Temple and Schur bounds for Fe₄ as a sulfide-bridged chain

Sites 1, 4 are Fe²⁺ (s = 2); sites 2, 3 are Fe³⁺ (s = 5/2). H = Σ J Sᵢ·Sⱼ over 3 bonds (model values, cm⁻¹):
J = 250 on 1–2, 2–3
J = 200 on 3–4
Bound E(S), the lowest energy of total spin S, and find the ground state's spin.

Bounds are rounded outwards (lower ones down, upper ones up), and the squared elements w and the terms of Schur's sum are rounded up. Errors and differences come from the printed numbers.

With S(…) summing spins, H is H₀ = 250 S(1,3)·S₂ plus V = 200 S₃·S₄. If S(1,3) and S(1,2,3) have spins a and b, H₀ has Kambe's levels ε = −125 a(a+1) + 125 b(b+1) − 1093.75. Also 200 S₃·S₄ ≥ −200×2×(5/2 + 1) = −1400.

By Weyl, a sector's nth level is at least its nth ε − 1400; ρ is this bound for n = 2. Its first Kambe state has ⟨H⟩ = η ≥ E, where each bond of V adds J × projection factors × the dot product of the groups it joins. V's squared elements w to other states follow from 6j symbols, and only nonzero ones are listed. Temple gives E ≥ η − Σw/(ρ − η) if η < ρ. The Schur complement gives E ≥ L if L < ρ and Σ w/(ε − 1400 − L) ≤ η − L.

S = 0, 5 multiplets: (a, b) = (9/2, 2) at ε = −3437.5, (7/2, 2) at −2312.5, (5/2, 2) at −1437.5, (3/2, 2) at −812.5, …
  η = −3437.5 + 200×(55/54)×(−6) = −83875/18, between −4659.73 and −4659.72, and ρ = −3712.5.
  To (7/2, 2) at −2312.5: w = 200²×125/81 < 61729
  Temple: E ≥ −4659.73 − 61729/947.22 ≥ −4724.9.
  Schur: L = −4721 works, as 61729/1008.5 ≤ 61.21 ≤ 61.27.

S = 1, 13 multiplets: (a, b) = (9/2, 2) at ε = −3437.5, (7/2, 1) at −2812.5, (9/2, 3) at −2687.5, (7/2, 2) at −2312.5, …
  η = −3437.5 + 200×(55/54)×(−5), between −4456.02 and −4456.01, and ρ = −4212.5.
  To (7/2, 1) at −2812.5: w = 200²×5/4 = 50000
  To (9/2, 3) at −2687.5: w = 200²×1375/1458 < 37723
  To (7/2, 2) at −2312.5: w = 200²×3125/2916 < 42867
  To (7/2, 3) at −1562.5: w = 200²×10/729 < 548.7
  Temple: E ≥ −4456.02 − 131138.7/243.51 ≥ −4994.6, worse than Weyl's −4837.5.
  Schur: L = −4673.8 works, as 50000/461.3 + 37723/586.3 + 42867/961.3 + 548.7/1711.3 ≤ 108.39 + 64.35 + 44.6 + 0.33 = 217.67 ≤ 217.78.

S = 2, 18 multiplets: (a, b) = (9/2, 2) at ε = −3437.5, (7/2, 1) at −2812.5, (9/2, 3) at −2687.5, (7/2, 2) at −2312.5, …
  η = −3437.5 + 200×(55/54)×(−3) = −72875/18, between −4048.62 and −4048.61, and ρ = −4212.5.
  To (7/2, 1) at −2812.5: w = 200²×35/12 < 116667
  To (9/2, 3) at −2687.5: w = 200²×1375/567 < 97002
  To (7/2, 2) at −2312.5: w = 200²×125/324 < 15433
  To (7/2, 3) at −1562.5: w = 200²×20/567 < 1411
  Temple fails, as η ≥ ρ.
  Schur: L = −4580.8 works, as 116667/368.3 + 97002/493.3 + 15433/868.3 + 1411/1618.3 ≤ 316.78 + 196.64 + 17.78 + 0.88 = 532.08 ≤ 532.18.

S = 3, 20 multiplets: (a, b) = (9/2, 2) at ε = −3437.5, (7/2, 1) at −2812.5, (9/2, 3) at −2687.5, (7/2, 2) at −2312.5, …
  η = −3437.5 + 0 = −3437.5, and ρ = −4212.5.
  To (7/2, 1) at −2812.5: w = 200²×10/3 < 133334
  To (9/2, 3) at −2687.5: w = 200²×1375/378 < 145503
  To (7/2, 3) at −1562.5: w = 200²×10/189 < 2117
  Temple fails, as η ≥ ρ.
  Schur: L = −4439.6 works, as 133334/227.1 + 145503/352.1 + 2117/1477.1 ≤ 587.12 + 413.25 + 1.44 = 1001.81 ≤ 1002.1.

Diagonalization certifies −4699.496 ≤ E(0) ≤ −4699.495. Errors from that upper end, relative to η − E ≈ −4659.72 + 4699.495 = 39.775, with Schur and Ritz keeping the lowest Kambe states exactly:
  Weyl: ≥ −4837.5 (347%)
  Temple: ≥ −4724.9 (64%)
  1 state: ≥ −4721 (54%), ≤ −4659.72 (100%)
  2 states: ≥ −4700.39 (2.3%), ≤ −4697.7 (4.5%)
  3 states: ≥ −4699.526 (0.078%), ≤ −4699.437 (0.15%)
  4 states: ≥ −4699.497 (<0.01%), ≤ −4699.494 (<0.01%)
Second-order perturbation theory, −4659.72 − 61729/1125 ≈ −4714.6, is too low by 38% of η − E.

For other spins Weyl gives E(4) ≥ −4837.5 from (9/2, 2), E(5) ≥ −4087.5 from (9/2, 3), E(6) ≥ −3087.5 from (9/2, 4), and no less for the rest. Schur improves that to E(4) ≥ −4177.7. So S = 0 is lowest, by between −4673.8 + 4699.495 = 25.695 and −4456.01 + 4699.496 = 243.486 cm⁻¹.